Ground-state bootstrap of a Kerr oscillator with one-, two- and three-photon driving

A bosonic mode a has, with no cut-off on the number of quanta,
  H = 0.25a†³a³ + 0.5a†²a² − 3a†a − (a† + a) − 3(a†² + a²) + 0.25(a†³ + a³).
Bound its lowest eigenvalue E₀ on both sides.

Bounds, including derived ones, are rounded outwards (lower ones down, upper ones up). Widths and growth factors come from the printed numbers, and keep two significant digits.

Means are taken in a ground state, averaged over complex conjugation, so they are real. The equation of motion is
  [a, H] = 0.75a†²a³ + a†a² + 0.75a†² − 6a† − 3a − 1
For y(m, n) = ⟨a†ᵐaⁿ⟩, stationarity is the recursion
  0.75(m − n) y(m + 2, n + 2) + 0.25(m − n)(3m + 3n + 1) y(m + 1, n + 1) − 0.75n y(m + 2, n − 1) + 0.75m y(m − 1, n + 2) + 6n y(m + 1, n − 1) + 0.25(m − n)(m² + mn + n² − m − n − 12) y(m, n) − 6m y(m − 1, n + 1) − 0.75n(n − 1) y(m + 1, n − 2) + n y(m, n − 1) − m y(m − 1, n) + 0.75m(m − 1) y(m − 2, n + 1) + 3n(n − 1) y(m, n − 2) − 3m(m − 1) y(m − 2, n) − 0.25n(n − 2)(n − 1) y(m, n − 3) + 0.25m(m − 2)(m − 1) y(m − 3, n) = 0
Some of its first cases, as ⟨[O, H]⟩ = 0, are
  O = a: 0.75⟨a†²a³⟩ + ⟨a†a²⟩ + 0.75⟨a²⟩ − 9⟨a⟩ − 1 = 0
  O = a²: 1.5⟨a†²a⁴⟩ + 3.5⟨a†a³⟩ + 1.5⟨a†a²⟩ − 5⟨a²⟩ − 12⟨a†a⟩ − 0.5⟨a⟩ − 6 = 0
  O = a†a²: 0.75⟨a†³a⁴⟩ + 2.5⟨a†²a³⟩ − 0.75⟨a⁴⟩ + 1.5⟨a†a³⟩ + 6⟨a³⟩ − 14⟨a†a²⟩ + 2.5⟨a²⟩ − 2⟨a†a⟩ − 6⟨a⟩ = 0
  O = a³: 2.25⟨a†²a⁵⟩ + 7.5⟨a†a⁴⟩ + 2.25⟨a†²a²⟩ − 4.5⟨a³⟩ − 18⟨a†a²⟩ − 3⟨a²⟩ + 4.5⟨a†a⟩ − 18⟨a⟩ + 1.5 = 0
No operator lowers the ground energy, so ⟨O†[H, O]⟩ ≥ 0:
  O = a: −0.75⟨a†³a³⟩ − ⟨a†²a²⟩ − 0.75⟨a³⟩ + 6⟨a²⟩ + 3⟨a†a⟩ + ⟨a⟩ ≥ 0
  O = a†: 0.75⟨a†³a³⟩ + 3.25⟨a†²a²⟩ + 0.75⟨a³⟩ − 6⟨a²⟩ − ⟨a†a⟩ − ⟨a⟩ − 3 ≥ 0
  O = a†a: −2.25⟨a³⟩ + 12⟨a²⟩ + ⟨a⟩ ≥ 0
  O = a²: −1.5⟨a†⁴a⁴⟩ − 3.5⟨a†³a³⟩ − 1.5⟨a†a⁴⟩ + 12⟨a†a³⟩ + 5⟨a†²a²⟩ − 1.5⟨a³⟩ + 2⟨a†a²⟩ + 6⟨a²⟩ ≥ 0
  O = a†²: 1.5⟨a†⁴a⁴⟩ + 15.5⟨a†³a³⟩ + 1.5⟨a†a⁴⟩ − 12⟨a†a³⟩ + 34⟨a†²a²⟩ + 4.5⟨a³⟩ − 2⟨a†a²⟩ − 30⟨a²⟩ + ⟨a†a⟩ − 4⟨a⟩ − 10 ≥ 0

For a short certificate, H equals −18.7 + v†Gv, where the positive pivots of G's Gaussian elimination show that it is a sum of squares:
  v = (a†a², a², a†a, a, a†, 1), G = [0.25, 0.0294, −0.0294, −0.3875, −0.3045, −0.0617; 0.0294, 0.5985, 0.3045, −0.1543, 0.25, −2.925; −0.0294, 0.3045, 0.4265, 0.2525, −0.0071, −2.485; −0.3875, −0.1543, 0.2525, 0.8936, 0.2295, −0.371; −0.3045, 0.25, −0.0071, 0.2295, 0.6499, −0.6219; −0.0617, −2.925, −2.485, −0.371, −0.6219, 18.0501], pivots ≈ 0.25, 0.60, 0.26, 0.010, 0.0036, 0.023
So E₀ ≥ −18.7.

By themselves, squares O†O with O above degree 3 add nothing, since their leading terms can't cancel. They count in the rows that impose both ⟨O†O⟩ ≥ 0 and ⟨O†[H, O]⟩ ≥ 0. The table has the least and greatest ⟨H⟩ that the constraints allow, for all O up to a degree, from exactly checked semidefinite duals. The width between them is relative to 1.59, the best upper bound's gain over the best coherent state, whose energy is about −16.806.

constraints | free moments | lower | upper | width | seconds
squares only | 15 | −18.3983 | none | — | 0.02
both, degree 3 | 18 | −18.3983 | −11.26 | 4.5 | 0.06
both, degree 4 | 23 | −18.3968269 | −15.62 | 1.7 | 0.1
both, degree 5 | 28 | −18.39682093 | −15.63 | 1.7 | 0.2
both, degree 6 | 33 | −18.39682093 | −16.84 | 0.98 | 0.7
both, degree 7 | 38 | −18.39682093 | −18.39682092 | 6.3×10⁻⁹ | 1

A trial state with 70 oscillator states gives E₀ ≤ −18.39682092. With constraints left out at degree 6, and a looser tolerance that alone can cost up to 2×10⁻⁸, each bound's distance from the opposite end of the best interval, [−18.39682093, −18.39682092], grows by the factor in brackets:

restriction | lower | upper
O above degree 3 only annihilates | −18.396870 (×4900) | −15.60 (×1.8)
O above degree 3 has at most one creation operator | −18.39682166 (×74) | −15.62 (×1.8)
⟨O†[H, O]⟩ ≥ 0 only to degree 5, stationarity kept | −18.39682094 (×2.0) | −16.13 (×1.5)
⟨O†O⟩ only to degree 5 | −18.39682094 (×2.0) | −15.88 (×1.6)

With ⟨H⟩ at most the trial state's energy, the constraints bound other means, beside uncertified values.

mean of | certified at degree 6 | an optimum with squares only
a†a | [3.18138, 3.18139] | 3.18
a†²a² | [8.60178, 8.60179] | 8.60
a† + a | [3.50386, 3.50387] | 3.50
a†² + a² | [5.47556, 5.47557] | 5.48

The best coherent state, rounded to a = 1.7, gives E₀ ≤ −16.743. On the Fock states |1⟩, |2⟩, |3⟩, |4⟩, |5⟩,
  H = [−3, −√2, −3√6, 0.5√6, 0; −√2, −5, −√3, −6√3, 0.5√15; −3√6, −√3, −4.5, −2, −6√5; 0.5√6, −6√3, −2, 0, −√5; 0, 0.5√15, −6√5, −√5, 10],
and the vector (0.54, 0.54, 1, 0.47, 0.5) gives E₀ ≤ −16.9. The ratio ⟨a†²a²⟩/⟨a†a⟩² is in [0.8498, 0.8499], so the number distribution is narrower than Poisson's. The variance of a + a† is in [0.5612, 0.5614], below the vacuum's 1.